Testing seven moments of two qubits

X, Y, Z are Pauli matrices. Does any state have these means?
  (a) ⟨X₁⟩ = −1, ⟨Z₁⟩ = 0, ⟨Z₂⟩ = −0.7, ⟨X₁X₂⟩ = −0.8, ⟨X₁Z₂⟩ = 0.6, ⟨Y₁Y₂⟩ = 0.1, ⟨Z₁Z₂⟩ = 0
  (b) ⟨X₁⟩ = 1, ⟨Z₁⟩ = −0.6, ⟨Z₂⟩ = −0.1, ⟨X₁X₂⟩ = 0.6, ⟨X₁Z₂⟩ = −0.1, ⟨Y₁Y₂⟩ = 0, ⟨Z₁Z₂⟩ = 0
  (c) ⟨X₁⟩ = 0.8, ⟨Z₁⟩ = 0, ⟨Z₂⟩ = 0, ⟨X₁X₂⟩ = −1, ⟨X₁Z₂⟩ = −0.2, ⟨Y₁Y₂⟩ = −0.6, ⟨Z₁Z₂⟩ = −0.6
  (d) ⟨X₁⟩ = 0.6, ⟨Z₁⟩ = 0, ⟨Z₂⟩ = 0.2, ⟨X₁X₂⟩ = 1, ⟨X₁Z₂⟩ = 0, ⟨Y₁Y₂⟩ = −0.6, ⟨Z₁Z₂⟩ = 0.6

(a) For A = x₁ + x₂·X₁ + x₃·iY₁ + x₄·X₁Z₂ + x₅·iY₂ with real x, every state has ⟨A†A⟩ = xᵀMx ≥ 0. Here Mᵢⱼ is the real part of ⟨Oᵢ†Oⱼ⟩, for the operators O in A:
  M₁₁ = 1; M₁₂ = ⟨X₁⟩; M₁₃ = 0; M₁₄ = ⟨X₁Z₂⟩; M₁₅ = 0
  M₂₂ = 1; M₂₃ = −⟨Z₁⟩; M₂₄ = ⟨Z₂⟩; M₂₅ = 0
  M₃₃ = 1; M₃₄ = −⟨Z₁Z₂⟩; M₃₅ = ⟨Y₁Y₂⟩
  M₄₄ = 1; M₄₅ = ⟨X₁X₂⟩
  M₅₅ = 1
With the given numbers, M = [[1, −1, 0, 0.6, 0], [−1, 1, 0, −0.7, 0], [0, 0, 1, 0, 0.1], [0.6, −0.7, 0, 1, −0.8], [0, 0, 0.1, −0.8, 1]]. No principal 2 × 2 minor is negative. Completing squares,
  10xᵀMx = (1/10)(10x₃ + x₅)² + (1/990)(−80x₄ + 99x₅)² + (2/5)(5x₁ − 5x₂ + 3x₄)² − (1/15840)(495x₂ + 32x₄)² + (495/32)x₂².

The squared forms are independent, so a negative coefficient makes xᵀMx negative for some x, and no state has these means. For example, A = 1 + 2X₁ + 2X₁Z₂ + 2iY₂ demands 13 + 4⟨X₁⟩ + 4⟨X₁Z₂⟩ + 8⟨Z₂⟩ + 8⟨X₁X₂⟩ ≥ 0, but 13 + 4·(−1) + 4·0.6 + 8·(−0.7) + 8·(−0.8) = −0.6.

(b) With the given numbers, M = [[1, 1, 0, −0.1, 0], [1, 1, 0.6, −0.1, 0], [0, 0.6, 1, 0, 0], [−0.1, −0.1, 0, 1, 0.6], [0, 0, 0, 0.6, 1]]. Completing squares,
  10xᵀMx = (2/5)(3x₂ + 5x₃)² + (2/5)(3x₄ + 5x₅)² + (1/10)(10x₁ + 10x₂ − x₄)² + (63/10)x₄² − (18/5)x₂².

No state has these means: A = 1 − X₁ + iY₁ demands 3 − 2⟨X₁⟩ + 2⟨Z₁⟩ ≥ 0, but 3 − 2 + 2·(−0.6) = −0.2.

(c) With the given numbers, M = [[1, 0.8, 0, −0.2, 0], [0.8, 1, 0, 0, 0], [0, 0, 1, 0.6, −0.6], [−0.2, 0, 0.6, 1, −1], [0, 0, −0.6, −1, 1]]. Completing squares,
  5xᵀMx = (1/5)(4x₁ + 5x₂)² + (1/45)(9x₁ − 5x₄)² + (1/5)(5x₃ + 3x₄ − 3x₅)² + (16/5)(−x₄ + x₅)² − (5/9)x₄².

No state has these means: A = 1 − X₁ + 2X₁Z₂ + 2iY₂ demands 10 − 2⟨X₁⟩ + 4⟨X₁Z₂⟩ − 4⟨Z₂⟩ + 8⟨X₁X₂⟩ ≥ 0, but 10 − 2·0.8 + 4·(−0.2) + 8·(−1) = −0.4.

(d) With the given numbers, M = [[1, 0.6, 0, 0, 0], [0.6, 1, 0, 0.2, 0], [0, 0, 1, −0.6, −0.6], [0, 0.2, −0.6, 1, 1], [0, 0, −0.6, 1, 1]]. Completing squares,
  5xᵀMx = (1/5)(5x₁ + 3x₂)² + (1/80)(16x₂ + 5x₄)² + (1/5)(5x₃ − 3x₄ − 3x₅)² + (16/5)(x₄ + x₅)² − (5/16)x₄².

No state has these means: A = 1 − X₁ + 3X₁Z₂ − 3iY₂ demands 20 − 2⟨X₁⟩ + 6⟨X₁Z₂⟩ − 6⟨Z₂⟩ − 18⟨X₁X₂⟩ ≥ 0, but 20 − 2·0.6 − 6·0.2 − 18 = −0.4.